Ground-state bootstrap of three coupled Kerr oscillators with one- and two-photon driving

Bosonic modes a, b and c have, with no cut-off on the number of quanta,
  H = a†²a² + 2a†a − 2(a† + a) + b†²b² + b†b − 0.25(b†² + b²) + 2c†²c² + 0.25(c†² + c²) + 0.5(a†²b² + b†²a²) − 2(a†c†a + a†ac).
Bound its lowest eigenvalue E₀ on both sides.

Bounds, including derived ones, are rounded outwards (lower ones down, upper ones up). Widths and growth factors come from the printed numbers, and keep two significant digits.

Means are taken in a ground state, averaged over b → −b and complex conjugation, so they are real. The equations of motion are
  [a, H] = 2a†a² + a†b² − 2c†a − 2ac + 2a − 2
  [b, H] = b†a² + 2b†b² − 0.5b† + b
  [c, H] = 4c†c² − 2a†a + 0.5c†
Stationarity, ⟨[O, H]⟩ = 0, gives
  O = a: 2⟨a†a²⟩ + ⟨b†²a⟩ − 2⟨ac⟩ − 2⟨c†a⟩ + 2⟨a⟩ − 2 = 0
  O = c: 4⟨c†c²⟩ − 2⟨a†a⟩ + 0.5⟨c⟩ = 0
  O = a²: 4⟨a†a³⟩ + 2⟨a†ab²⟩ − 4⟨a²c⟩ − 4⟨c†a²⟩ + 6⟨a²⟩ + ⟨b²⟩ − 4⟨a⟩ = 0
  O = b²: 2⟨b†a²b⟩ + 4⟨b†b³⟩ + ⟨a²⟩ + 4⟨b²⟩ − ⟨b†b⟩ − 0.5 = 0
  O = c²: 8⟨c†c³⟩ − 4⟨a†ac⟩ + 4⟨c²⟩ + ⟨c†c⟩ + 0.5 = 0
No operator lowers the ground energy, so ⟨O†[H, O]⟩ ≥ 0:
  O = a: −2⟨a†²a²⟩ − ⟨b†²a²⟩ + 4⟨a†ac⟩ − 2⟨a†a⟩ + 2⟨a⟩ ≥ 0
  O = a†: 2⟨a†²a²⟩ + ⟨b†²a²⟩ − 4⟨a†ac⟩ + 6⟨a†a⟩ − 2⟨a⟩ − 4⟨c⟩ + 2 ≥ 0
  O = b: −⟨b†²a²⟩ − 2⟨b†²b²⟩ + 0.5⟨b²⟩ − ⟨b†b⟩ ≥ 0
  O = b†: ⟨b†²a²⟩ + 2⟨b†²b²⟩ − 0.5⟨b²⟩ + 5⟨b†b⟩ + 1 ≥ 0
  O = a†a: −2⟨b†²a²⟩ + 2⟨a⟩ ≥ 0
  O = a†b: −⟨a†b†²a³⟩ + 2⟨a†²b†a²b⟩ + ⟨b†³a²b⟩ − 2⟨a†b†²ab²⟩ − 4⟨a†b†abc⟩ − ⟨b†²a²⟩ + 0.5⟨a†ab²⟩ + 5⟨a†b†ab⟩ − 2⟨b†²b²⟩ − 2⟨b†ab⟩ − 4⟨b†bc⟩ + 0.5⟨b²⟩ + ⟨b†b⟩ ≥ 0

By themselves, squares O†O with O above degree 2 add nothing, since their leading terms can't cancel. They count in the rows that impose both ⟨O†O⟩ ≥ 0 and ⟨O†[H, O]⟩ ≥ 0. The table has the least and greatest ⟨H⟩ that the constraints allow, for all O up to a degree, from exactly checked semidefinite duals. The width between them is relative to 1.80, the best upper bound's gain over the best coherent state, whose energy is about −3.348.

constraints | free moments | lower | upper | width | seconds
squares only | 64 | −5.26 | none | — | 0.1
both, degree 2 | 119 | −5.249 | −2.96 | 1.3 | 0.6
both, degree 3 | 444 | −5.15088 | −5.138 | 0.0072 | 55

A trial state with 18 oscillator states a mode gives E₀ ≤ −5.15033. With constraints left out at degree 3, each bound's distance from the opposite end of the best interval, [−5.15088, −5.15033], grows by the factor in brackets:

restriction | lower | upper
O above degree 2 only annihilates | −5.229 (×140) | −4.40 (×58)
O above degree 2 has at most one creation operator | −5.1576 (×13) | −5.04 (×8.6)
no O above degree 2 mixes modes | −5.214 (×120) | −4.39 (×59)
⟨O†[H, O]⟩ ≥ 0 only to degree 2, stationarity kept | −5.1522 (×3.4) | −5.067 (×6.5)
⟨O†O⟩ only to degree 2 | −5.221 (×130) | −4.47 (×53)

With ⟨H⟩ at most the trial state's energy, the constraints bound other means, beside uncertified values.

mean of | certified at degree 3 | an optimum with squares only
a†a | [2.2484, 2.2504] | 2.33
b†b | [0.1016, 0.1037] | 0.15
c†c | [1.20615, 1.20697] | 1.25
a†²a² | [3.8294, 3.8354] | 4.06
a† + a | [2.8445, 2.8457] | 2.83
a†² + a² | [3.2339, 3.2371] | 3.09
a†b†ab | [0.1472, 0.1517] | 0.35

The best coherent state, rounded to a = 1.3, b = 0.2i and c = 0.9, gives E₀ ≤ −3.336. The ratio ⟨a†²a²⟩/⟨a†a⟩² is in [0.7561, 0.7587], so the number distribution is narrower than Poisson's. The variance of a + a† is in [0.632, 0.647], below the vacuum's 1. The covariance of a†a and b†b is negative, in [−0.0862, −0.0767].